Weighted clusters for the spin-1/2 J–Q model on the square-kagome lattice with centred triangles, J = (1, 0.3, 0.2, 0.6), Q = 1

Spins 1/2 sit on the infinite square-kagome lattice with centred triangles. Its 2D cell has ten sites (A1, A2, B1 to B4, C1 to C4), and B3(0,−1) is B3 shifted by (0,−1) cells. Each cell's 24 bonds form four symmetry classes:
class 1, J₁ = 1: A1–B1, A1–B2, A1–B3(0,−1), A1–B4(0,−1), A2–B1(1,0), A2–B2, A2–B3, A2–B4(1,0) (making a connected net)
class 2, J₂ = 0.3: B1–B2, B1–B4, B2–B3, B3–B4 (making squares)
class 3, J₃ = 0.2: A1–C1, A1–C2(0,−1), A2–C3(1,0), A2–C4 (spokes, making three-site paths)
class 4, J₄ = 0.6: B1–C1, B1–C3, B2–C1, B2–C4, B3–C2, B3–C4, B4–C2, B4–C3 (spokes, making octagons)
H = Σ J Sᵢ·Sⱼ − Q Σ R counts each bond once, with Q = 1 and ħ = 1. Each cell has a term R on the ring B1–B2–B3–B4. On a ring 1–2–3–4, R = Π₁₂Π₃₄ + Π₁₄Π₂₃, with the singlet projector Πᵢⱼ = 1/4 − Sᵢ·Sⱼ. Bound the ground-state energy per site, e.

Bounds are rounded outwards (lower ones down, upper ones up). Unless stated otherwise, gaps and percentages come from the printed numbers.

Let c₁, c₂, c₃, c₄ be the means of ⟨S·S⟩ over each class and r that of ⟨R⟩ over the rings. Then e = 0.8 c₁ + 0.12 c₂ + 0.08 c₃ + 0.48 c₄ − 0.1 r. One bond has S·S = −3/4, 1/4 at total spin 0, 1, with levels −0.75, 0.25 in class 1; −0.225, 0.075 in class 2; −0.15, 0.05 in class 3; −0.45, 0.15 in class 4. R lies between 0 and 3/2. Term by term, e ≥ −(4/5) × 0.75 − (2/5) × 0.225 − (2/5) × 0.15 − (4/5) × 0.45 − (1/10) × 1.5 = −1.2600.

Any state bounds e from above. These repeat a unit along the given cell vectors, perhaps with commuting or disjoint gates on top, so that interval arithmetic can evaluate them on the infinite lattice.
optimized unit | repeated by | e ≤
ten unentangled spins | (1,0) (0,1) | −0.27 + 10⁻⁶
one 11-site and one 9-site cluster | (1,0) (0,2) | −0.3649
one 11-site and one 9-site cluster joined by three 4-site gates | (1,0) (0,2) | −0.3943

For Anderson's cluster bound, spread one cell's total couplings, 8 for c₁, 1.2 for c₂, 0.8 for c₃, 4.8 for c₄ and −1 for r, over the matching terms in a cluster, to make an operator W. Averaged over its symmetry copies, ⟨W⟩ = 10e in the ground state, so e ≥ λ/10 for its lowest eigenvalue λ. The weights can be tuned, and other terms added with weights that cancel over equivalent places, since neither changes that average. These are five of 36 clusters tried with tuned weights, each the best trade-off of bound and simplicity in its size range, except IV, picked as a weaker contrast:
I, B1 with its six neighbours and one further site: B1, B2, B4, B3, C1, C3, A1, A2(−1,0)
II, a triangle with six of its seven neighbours and one further site: A1, B1, C1, B2, C3, B4, A2(−1,0), C2(0,−1), B4(0,−1), B3
III, C1 with its three neighbours and nine further sites: C1, A1, C2(0,−1), B1, B2, B3, B4, C3, C4, A2, A2(−1,0), B3(0,−1), B4(0,−1)
IV, A1 with its six neighbours and six further sites: A1, C1, C2(0,−1), B1, B2, B3(0,−1), B4(0,−1), B3, B4, B1(0,−1), B2(0,−1), C2, C1(0,−1)
V, a class-2 square with its eight neighbours and four further sites: B1, B2, B3, B4, C1, C2, C3, C4, A1, A2, A1(0,1), A2(−1,0), C1(0,1), C2(0,−1), C3(1,0), C4(−1,0)

The table has certified lower bounds on e, with the number of free weights in brackets. The gap is from a row's best bound to the best trial state's energy, relative to 0.3818, that state's depth below the infinite-temperature energy −0.0125.
cluster | sites | bonds by class | equal weights | tuned weights | added pair terms | added four-site terms | gap | seconds
I | 8 | 4+4+2+4 | −0.5242 | −0.4450 (3) | −0.4440 (6) | −0.4410 (26) | 12% | 0.3
II | 10 | 5+4+3+5 | −0.5163 | −0.4351 (13) | −0.4297 (24) | not run | 9.3% | 1
III | 13 | 8+5+4+8 | −0.4934 | −0.4175 (11) | −0.4155 (17) | not run | 5.6% | 3
IV | 13 | 4+8+2+8 | −0.5287 | −0.4558 (3) | −0.4557 (4) | not run | 16% | 1
V | 16 | 8+4+8+8 | −0.4546 | −0.4237 (1) | none free | not run | 7.7% | 17
On III, tuned weights close 77% of the gap from −0.4934 and added pair terms 2.0%. The 10 sites of II beat the 13 of IV by 0.026.

Number the sites of III from 1 to 13. Each row's terms share its weight evenly.
for | terms | equal weight | mean in a ground state of that W | tuned weight
c₁ | 2–4, 2–5 | 2 | −0.170 | 4.12
c₁ | 2–12, 2–13 | 2 | −0.456 | 1.79
c₁ | 4–11, 5–10 | 2 | −0.430 | 1.93
c₁ | 6–10, 7–11 | 2 | −0.503 | 0.16
c₂ | 4–5 | 0.24 | −0.040 | 0.7
c₂ | 4–7, 5–6 | 0.48 | 0.214 | 0.04
c₂ | 6–7 | 0.24 | −0.134 | −0.1
c₂ | 12–13 | 0.24 | 0.250 | 0.56
c₃ | 1–2 | 0.2 | 0.089 | 0.92
c₃ | 2–3 | 0.2 | 0.236 | −0.9
c₃ | 8–11, 9–10 | 0.4 | 0.246 | 0.78
c₄ | 1–4, 1–5 | 1.2 | −0.214 | 2.52
c₄ | 3–12, 3–13 | 1.2 | −0.498 | 0.01
c₄ | 4–8, 5–9 | 1.2 | −0.434 | 2.07
c₄ | 6–9, 7–8 | 1.2 | −0.452 | 0.2
r | 4–5–6–7 | −1 | 0.182 | −1
Equal weights let c₁ be −0.503 on 6–10 but −0.170 on the equivalent 2–4. Tuning gives these two terms the weights 0.080 and 2.1, and both means become −0.342 in a mixture of the tuned W's lowest states. For total Sᶻ = 1/2, 3/2, 5/2, 7/2, 9/2, W's lowest levels are −4.1761, −4.1761, −4.1761, −4.1708, −3.3558, and no other sector goes below the least of them. With these rounded weights, interval Cholesky factorization proves W ≥ −4.1761, so e ≥ −0.4177. The table's −0.4175 comes from a separate certificate, with the weights tuned to seven decimals.

That optimum still tells apart operators that the lattice makes equivalent. Added terms equalize the sets (a), (b) and (c) in turn, each the best of up to four tried, using five of the six further free weights.
set | added terms | mean just before its turn | weight
(a) | S·S on 1–6, 1–7 | −0.199 | −0.45
(a) | S·S on 4–9, 5–8 | −0.136 | 0.38
(a) | S·S on 6–8, 7–9 | −0.138 | 0.07
(b) | S·S on 1–12, 1–13 | −0.209 | −0.57
(b) | S·S on 3–4, 3–5 | −0.183 | 0.57
(c) | S·S on 2–6, 2–7 | −0.131 | −0.16
(c) | S·S on 4–10, 5–11 | −0.118 | 0.1
(c) | S·S on 6–11, 7–10 | −0.103 | 0.06
The 16 earlier weights are now 4.03, 1.96, 1.91, 0.1, 1.29, −0.57, −0.05, 0.53, −0.26, 0.19, 0.87, 2.34, 0.19, 2.09, 0.18, −1. With this rounding, W ≥ −4.1563, so e ≥ −0.4157, a gain of 0.002. With unrounded weights, the three steps bring 53.1%, 37.4% and 9.5% of the gain. The table's −0.4155 comes from a separate certificate, with all 17 free weights tuned to seven decimals.

The best lower bound is the table's entry for III with added pair terms, whose certificate isn't printed. So −0.4155 ≤ e ≤ −0.3943, which is 0.1243 to 0.1455 below the unentangled state's −0.27. Diagonalizing 20 sites with periods (1,1) (1,−1) gives an uncertified −0.4057.
uncertified mean | optimum of cluster III | best trial state | difference × coefficient in e
c₁ | −0.3414 | −0.3197 | 0.0174
c₂ | 0.1598 | 0.1796 | 0.0024
c₃ | 0.2119 | 0.2185 | 0.0005
c₄ | −0.3579 | −0.3654 | −0.0036
r | 0.0662 | 0.0223 | 0.0044
The last column adds up to 0.0211, which differs from cluster III's gap of 0.0212 owing to rounding.

Retuning cluster III, without added terms, at other values of Q gives these bounds, beside some of its uncertified means:
Q | e ≥ | r
0.25 | −0.4143 | 0.02
0.5 | −0.4150 | 0.03
0.75 | −0.4160 | 0.05
1.25 | −0.4196 | 0.11
1.5 | −0.4235 | 0.22
2 | −0.4421 | 0.53
Used as a trial state at another Q, the original ground state has energy e + (−0.1 r)(Q − 1), which can't be below that row's bound. Since e ≤ −0.3943, Q = 2 gives r ≤ (−0.4421 + 0.3943)/(−0.1) ≤ 0.478.